A particle in a decomino

· A B · C · ·
D E F G H I J

A to J are unit squares. Bound the lowest eigenvalue λ of the continuum −∇² in the lettered region, with ψ = 0 on its walls. Which shared edges matter most to the lower bound?

Bounds are rounded outwards (lower ones down, upper ones up). Gaps, losses and percentages come from the printed bounds.

Enlarging the region lowers λ, so the enclosing 7×2 box gives λ ≥ π²(1/49 + 1/4) ≥ 2.668. Rounding it into a disc of the same area 10 also lowers it (Faber–Krahn), so λ ≥ 2.4048²π/10 ≥ 1.816. Along a wall-to-wall chord of length ℓ, the kinetic energy is at least π²/ℓ² per unit probability. Summed over the axis-parallel chords through a point, 1/ℓ² is 1/49 + 1/4 = 53/196 in E, F and H; 1/4 + 1/4 = 1/2 in A and B; 1/49 + 1 = 50/49 in D, G, I and J; 1/4 + 1 = 5/4 in C. So λ ≥ 53π²/196 ≥ 2.668.

The inscribed 2×2 rectangle ABEF gives λ ≤ π²/2 ≤ 4.935. A better trial state mixes the normalized ground states of two rectangles, each extended by zero: u₁ on ABEF (2×2, level 4.935) and u₂ on DEFGHIJ (7×1, level 10.08). Where they overlap, (∫uᵢuⱼ, ∫∇uᵢ·∇uⱼ) is (0.313, 0.837) for u₁u₂. These are rounded to the safe side, and ψ = 20u₁ + 3u₂ has ∫ψ² ≥ 446.56 and ∫|∇ψ|² ≤ 2165.16, so λ ≤ 4.849.

Hersch's method gives each shared edge its own number p, and adds p∫ψ² over that edge to the energy on one side and −p∫ψ² on the other, which changes nothing in total. Each square then separates into intervals with these Robin coefficients at their ends (∞ at walls), and λ is at least the lowest square's level. The table gives each interval's two coefficients and its ground state, with rounded constants and coordinates measured within the square, and adds up the exact levels, each rounded down.

square | x ends: ground state | y ends: ground state | level ≥
A | (∞, 0): sin(πx/2) | (−0.3, ∞): sin(1.35(1−y)) | 2.46 + 1.82 = 4.28
B | (0, ∞): cos(πx/2) | (−0.3, ∞): sin(1.35(1−y)) | 2.46 + 1.82 = 4.28
C | (∞, ∞): sin(πx) | (−2.4, ∞): sinh(2.36(1−y)) | 9.86 − 5.56 = 4.30
D | (∞, −2.4): sinh(2.36x) | (∞, ∞): sin(πy) | −5.56 + 9.86 = 4.30
E | (2.4, 0): cos(1.13(1−x)) | (∞, 0.3): sin(1.74y) | 1.27 + 3.03 = 4.30
F | (0, 2.3): cos(1.12x) | (∞, 0.3): sin(1.74y) | 1.25 + 3.03 = 4.28
G | (−2.3, 1.2): cosh(2.31(1−x) + 0.57) | (∞, ∞): sin(πy) | −5.36 + 9.86 = 4.50
H | (−1.2, 2.3): sinh(1.11(1−x) + 0.53) | (∞, 2.4): sin(2.36y) | −1.24 + 5.58 = 4.34
I | (−2.3, 2.4): sinh(2.30(1−x) + 1.9) | (∞, ∞): sin(πy) | −5.29 + 9.86 = 4.57
J | (−2.4, ∞): sinh(2.36(1−x)) | (∞, ∞): sin(πy) | −5.56 + 9.86 = 4.30

Hence λ ≥ 4.28, set by A, B and F. Subdividing tightens this. Each row below uses the optimal p on its grid for the lower bound, and Rayleigh–Ritz with piecewise biquadratic functions for the upper one. Graded parts grow as 1:3:5:… from both ends.

parts per side | numbers p | functions | lower | upper | gap/upper | time
1 | 10 | 21 | 4.30 | 4.59 | 6.3% | 6 ms
2 equal | 60 | 121 | 4.37 | 4.53 | 3.5% | 10 ms
4 equal | 280 | 561 | 4.439 | 4.510 | 1.6% | 30 ms
8 equal | 1200 | 2401 | 4.472 | 4.505 | 0.73% | 0.1 s
8 graded | 1200 | 2401 | 4.486 | 4.502 | 0.36% | 0.1 s
16 graded | 4960 | 9921 | 4.4964 | 4.5009 | 0.10% | 0.4 s

The certificate's 4.28 closes 88% of the gap between the chords' 2.668 and the upper bound 4.5009.

The undivided squares give 4.300 with optimal p. Here one edge at a time is held at p = 0, a plain Neumann cut, and the others are re-optimized.

edge | size of its best p | λ ≥ | loss
D–E | 2.40 | 3.866 | 0.434
F–G | 2.35 | 3.869 | 0.431
B–F | 0.30 | 4.219 | 0.081
A–E | 0.30 | 4.222 | 0.078
C–H | 2.40 | 4.297 | 0.003
G–H | 1.22 | 4.298 | 0.002
H–I | 2.36 | 4.300 | <0.001
A–B | 0.003 | 4.300 | <0.001
E–F | 0.002 | 4.300 | <0.001
I–J | 2.40 | 4.300 | <0.001